When does a star of 30 + 3 relativistic bosons with masses 1 and 3 collapse?

In the 3D continuum, H = Σ √(pᵢ² + mᵢ²) − GΣ mᵢmⱼ/rᵢⱼ, with ħ = c = 1. The bosons are 30 of mass 1 (A) and 3 of mass 3 (B). Bound G*, the coupling beyond which H has no lower bound.

Final and intermediate bounds are rounded outwards (lower ones down, upper ones up), with each t rounded up. Gaps come from the printed bounds.

1. Sharing out the pairs. By Kato's inequality, √(p² + m²) ≥ |p| ≥ 2/(πr) about any point. Split each pair's attraction between its two ends, and call a particle's total its load. Then H ≥ 0 if G times every load is at most 2/π. In units of G, the strengths total 435 for AA, 27 for BB and 270 for AB.
Split evenly, each A carries (435 + 0.5·270)/30 = 19 and B carries (27 + 0.5·270)/3 = 54. So G* ≥ 2/(π·54) ≥ 0.01178.
If A takes 0.85 of AB, each A carries (435 + 0.85·270)/30 = 22.15 and B carries (27 + 0.15·270)/3 = 22.5. So G* ≥ 2/(π·22.5) ≥ 0.02829.

2. A collapsing state. √(p² + m²) ≤ |p| + m, and e^(−ar) has ⟨|p|⟩ = 8a/(3π). Clouds from e^(−ar) and e^(−br) have ⟨1/r₁₂⟩ = ab(a² + 3ab + b²)/(a + b)³, which is 5a/8 at a = b. Put A in e^(−λr) and B in e^(−2λr). The kinetic energy is at most the rest mass plus 288λ/(3π). The attraction is Gλ times 435·5·1/8 + 27·5·2/8 + 270·2·(1² + 3·2 + 2²)/3³ ≥ 525.62. If that wins, ⟨H⟩ → −∞ as λ grows, so G* ≤ 288/(3π·525.62) ≤ 0.05814.

Result: 0.02829 ≤ G* ≤ 0.05814. Relative to the upper bound, 0.05814, the gaps are 79.7% (even split) and 51.3% (tuned split).

Below collapse, use √(p² + m²) ≥ t|p| + m√(1 − t²) with t ≥ πG·load/2, so that t|p| cancels each load. From above, ⟨√(p² + m²)⟩ ≤ √(⟨p²⟩ + m²). At G = 0.02, t = 0.696, 0.707 puts the lowest energy above 30·√(1 − 0.696²) + 9·√(1 − 0.707²) ≥ 27.90. Step 2's state at λ = 0.32 puts it below 30·√(0.32² + 1²) + 3·√(0.64² + 3²) − 0.02·0.32·525.62 ≤ 37.34, against the rest mass 39.

Second case. The bosons are 30 of mass 1 (A) and 3 of mass 4 (B).

1. Sharing out the pairs. In units of G, the strengths total 435 for AA, 48 for BB and 360 for AB.
Split evenly, each A carries (435 + 0.5·360)/30 = 20.5 and B carries (48 + 0.5·360)/3 = 76. So G* ≥ 2/(π·76) ≥ 0.00837.
If A takes 0.92 of AB, each A carries (435 + 0.92·360)/30 = 25.54 and B carries (48 + 0.08·360)/3 = 25.6. So G* ≥ 2/(π·25.6) ≥ 0.02486.

2. A collapsing state. Put A in e^(−λr) and B in e^(−3λr). The kinetic energy is at most the rest mass plus 312λ/(3π). The attraction is Gλ times 435·5·1/8 + 48·5·3/8 + 360·3·(1² + 3·3 + 3²)/4³ = 682.5. If that wins, ⟨H⟩ → −∞ as λ grows, so G* ≤ 312/(3π·682.5) ≤ 0.04851.

Result: 0.02486 ≤ G* ≤ 0.04851. Relative to the upper bound, 0.04851, the gaps are 82.7% (even split) and 48.8% (tuned split).

At G = 0.01, t = 0.402, 0.403 puts the lowest energy above 30·√(1 − 0.402²) + 12·√(1 − 0.403²) ≥ 38.451. Step 2's state at λ = 0.19 puts it below 30·√(0.19² + 1²) + 3·√(0.57² + 4²) − 0.01·0.19·682.5 ≤ 41.362, against the rest mass 42.

Third case. The bosons are 30 of mass 2 (A) and 3 of mass 3 (B).

1. Sharing out the pairs. In units of G, the strengths total 1740 for AA, 27 for BB and 540 for AB.
Split evenly, each A carries (1740 + 0.5·540)/30 = 67 and B carries (27 + 0.5·540)/3 = 99. So G* ≥ 2/(π·99) ≥ 0.00643.
If A takes 0.66 of AB, each A carries (1740 + 0.66·540)/30 = 69.88 and B carries (27 + 0.34·540)/3 = 70.2. So G* ≥ 2/(π·70.2) ≥ 0.00906.

2. A collapsing state. Put A in e^(−3λr) and B in e^(−4λr). The kinetic energy is at most the rest mass plus 816λ/(3π). The attraction is Gλ times 1740·5·3/8 + 27·5·4/8 + 540·3·4·(3² + 3·3·4 + 4²)/7³ ≥ 4482.4. If that wins, ⟨H⟩ → −∞ as λ grows, so G* ≤ 816/(3π·4482.4) ≤ 0.01932.

Result: 0.00906 ≤ G* ≤ 0.01932. Relative to the upper bound, 0.01932, the gaps are 66.7% (even split) and 53.1% (tuned split).

At G = 0.006, t = 0.659, 0.662 puts the lowest energy above 60·√(1 − 0.659²) + 9·√(1 − 0.662²) ≥ 51.87. Step 2's state at λ = 0.18 puts it below 30·√(0.54² + 2²) + 3·√(0.72² + 3²) − 0.006·0.18·4482.4 ≤ 66.57, against the rest mass 69.